Ising model on the checkerboard lattice: how to share the energy among clusters

The infinite checkerboard lattice consists of the integer points (x, y) with x + y odd, with metric R² = x² + y². Only symmetries that also keep the grid of points with x and y both even count. Each site has a spin σ = ±1, and H = Σ J σᵢσⱼ − Σ h σᵢ, counting each pair once, with couplings labelled by symmetry class.

class | R² | example | pairs per site
1 | 2 | (1,0) to (0,1) | 2
2 | 4 | (−1,0) to (1,0) | 1
4 | 10 | (3,0) to (0,1) | 4

Bound the ground-state energy per site, E₀, for (J₁, J₂, J₄, h) = (8, 2, −1, 4), (5, 2, −2, 12) and (20, −11, −7, 24).

With spatial averages M = ⟨σ⟩ and C = ⟨σᵢσⱼ⟩, the energy per site is E = 2J₁C₁ + J₂C₂ + 4J₄C₄ − hM. If a cluster's energy ε averages to E over its symmetry images, then E₀ ≥ min ε. Equal shares divide each coefficient by the number of such terms in the cluster. Optimized shares, from a linear program, move weight between terms that are congruent under the lattice's symmetries. Consistent marginals also allow differences of congruent products that are not in H, which average to zero too. Every bound is checked exactly on all states. The clusters need not be nested, and a site's letter also stands for its value.

sites | cluster | terms in M, C₁, C₂, C₄ | states up to symmetry
4 | a (0,−1), b (1,0), c (3,0), d (0,1) | 4, 2, 2, 2 | 12
6 | a (0,−1), b (−3,0), c (−1,0), d (1,0), e (3,0), f (0,1) | 6, 4, 4, 4 | 30
8 | a (0,−3), b (0,−1), c (−3,0), d (−1,0), e (1,0), f (3,0), g (0,1), k (0,3) | 8, 4, 6, 8 | 55
9 | a (1,−2), b (0,−1), c (2,−1), d (−1,0), e (1,0), f (3,0), g (0,1), k (2,1), l (1,2) | 9, 12, 4, 8 | 168
12 | a (−1,−2), b (1,−2), c (−2,−1), d (0,−1), e (2,−1), f (−1,0), g (1,0), k (−2,1), l (0,1), m (2,1), o (−1,2), p (1,2) | 12, 16, 6, 16 | 570

The 6-site cluster can be checked by hand. The table below lists its states up to symmetry, with their sums of the terms in M, C₁, C₂, C₄, and their energies.
For (8, 2, −1, 4), equal shares for (M, C₁, C₂, C₄) are (−2/3, 4, 1/2, −1), which gives ε₁ ≥ −64/3. Adding −(1/3)(a + f) + (2/3)(b + e) − (1/3)(c + d) − (5/2)(bc + de) + (1/2)cd + (9/2)af, which averages to 0, gives ε₁′ ≥ −10.
For (5, 2, −2, 12), equal shares are (−2, 5/2, 1/2, −2), which gives ε₂ ≥ −22. Adding −(5/2)(a + f) + (7/2)(b + e) − (c + d) − 2(bc + de) + 4af, which averages to 0, gives ε₂′ ≥ −10.
For (20, −11, −7, 24), equal shares are (−4, 10, −11/4, −7), which gives ε₃ ≥ −76. Adding −(29/6)(a + f) + (41/6)(b + e) − 2(c + d) − (101/12)(bc + de) + (67/12)cd + (45/4)af, which averages to 0, gives ε₃′ ≥ −103/3.

abcdef | sums of its terms | 6ε₁ | ε₁′ | 2ε₂ | ε₂′ | 4ε₃ | 3ε₃′
++++++ | 6, 4, 4, 4 | 60 | 10 | −16 | −8 | −92 | −69
+++++− | 4, 0, 2, 0 | −10 | −10 | −14 | −10 | −86 | −103
++++−+ | 4, 4, 2, 0 | 86 | 18 | 6 | 0 | 74 | 65
++++−− | 2, 0, 0, 0 | −8 | −6 | −8 | −10 | −32 | −53
+++−++ | 4, 0, 0, 4 | −40 | −2 | −32 | −10 | −176 | −103
+++−+− | 2, 0, −2, 0 | −14 | −6 | −10 | −2 | −10 | −17
+++−−+ | 2, 0, 2, 0 | −2 | −2 | −6 | −8 | −54 | −103
+++−−− | 0, 0, 0, 0 | 0 | −10 | 0 | −8 | 0 | −101
++−+−+ | 2, 0, −2, 0 | −14 | 6 | −10 | −2 | −10 | 31
++−+−− | 0, 0, −4, 0 | −12 | −2 | −4 | −2 | 44 | 33
++−−++ | 2, −4, 0, 4 | −128 | −10 | −44 | −10 | −304 | −103
++−−+− | 0, 0, −2, 0 | −6 | 2 | −2 | 8 | 22 | 103
++−−−+ | 0, −4, 2, 0 | −90 | −10 | −18 | −8 | −182 | −103
++−−−− | −2, 0, 0, 0 | 8 | −2 | 8 | 2 | 32 | 19
+−++−+ | 2, 4, 0, −4 | 112 | 26 | 28 | 8 | 240 | 199
+−++−− | 0, 0, −2, 0 | −6 | −2 | −2 | −10 | 22 | −3
+−+−−+ | 0, 0, 0, −4 | 24 | 6 | 16 | 0 | 112 | 31
+−+−−− | −2, 0, −2, 0 | 2 | −6 | 6 | −8 | 54 | −51
+−−−−+ | −2, −4, 4, −4 | −52 | −10 | 8 | −6 | −60 | −103
+−−−−− | −4, 0, 2, 0 | 22 | −6 | 18 | −4 | 42 | −65
−++++− | 2, −4, 4, −4 | −68 | −10 | −8 | 6 | −124 | −35
−+++−− | 0, −4, 2, 0 | −90 | −10 | −18 | −2 | −182 | −69
−++−+− | 0, 0, 0, −4 | 24 | 10 | 16 | 24 | 112 | 171
−++−−− | −2, 0, 2, 0 | 14 | 2 | 10 | 10 | 10 | 3
−+−+−− | −2, 0, −2, 0 | 2 | 10 | 6 | 16 | 54 | 137
−+−−+− | −2, 4, 0, −4 | 128 | 34 | 44 | 44 | 304 | 411
−+−−−− | −4, 4, 2, 0 | 118 | 26 | 38 | 30 | 202 | 243
−−++−− | −2, −4, 0, 4 | −112 | −10 | −28 | −10 | −240 | −103
−−+−−− | −4, 0, 0, 4 | −8 | 2 | 0 | 2 | −48 | −31
−−−−−− | −6, 4, 4, 4 | 108 | 18 | 32 | 16 | 100 | 75

For (8, 2, −1, 4), take σ = −1 only where x ≡ 1 mod 2 (2-site cell). Its moments (M, C₁, C₂, C₄) are (0, −1, 1, −1), so E₀ ≤ −10. The table gives a lowest state of each cluster under equal shares, and its lower bounds. Gaps, in brackets, are relative to the ordering energy (a uniformly random configuration’s energy minus this one’s), 10. Consistent marginals gain nothing over optimized shares on these clusters.

sites | lowest state | equal | optimized
4 | +−++ | −22 (120%) | −54/5 (8.0%)
6 | ++−−++ | −64/3 (113%) | −10
8 | +−−++−−+ | −62/3 (107%) | −10
9 | ++−−−+++− | −94/9 (4.4%) | −10
12 | +−−++−−++−−+ | −32/3 (6.7%) | −10

So E₀ = −10. On 4 sites equal shares pick +−++, which, averaged over the cluster's symmetries, gives ⟨ad⟩ = 1 but ⟨bc⟩ = −1, although these are congruent.

For (5, 2, −2, 12), take σ = −1 only where 3x + y ≡ 1 mod 8 (8-site cell). Its moments are (1/2, 0, 0, 1/2), so E₀ ≤ −10. Gaps, in brackets, are relative to the ordering energy, 10. Consistent marginals gain nothing over optimized shares on these clusters.

sites | lowest state | equal | optimized
4 | +−++ | −24 (140%) | −32/3 (6.7%)
6 | ++−−++ | −22 (120%) | −10
8 | +−−++−−+ | −56/3 (87%) | −10
9 | ++++−++++ | −14 (40%) | −10
12 | +++−++−−+++− | −67/6 (12%) | −10

So E₀ = −10.

For (20, −11, −7, 24), take σ = −1 only where y ≡ 0 mod 3 (6-site cell). Its moments are (1/3, −1/3, 1/3, 1/3), so E₀ ≤ −103/3. Gaps, in brackets, are relative to the ordering energy, 103/3. Consistent marginals gain nothing over optimized shares on these clusters.

sites | lowest state | equal | optimized
4 | +−++ | −80 (133%) | −183/5 (6.6%)
6 | ++−−++ | −76 (121%) | −103/3
8 | +−−++−−+ | −193/3 (87%) | −103/3
9 | ++−−+++−+ | −245/6 (19%) | −103/3
12 | +++++−−+++++ | −41 (19%) | −103/3

So E₀ = −103/3.

The linear programs for the two largest clusters took 0.08 s on 9 sites and 0.2 s on 12 sites.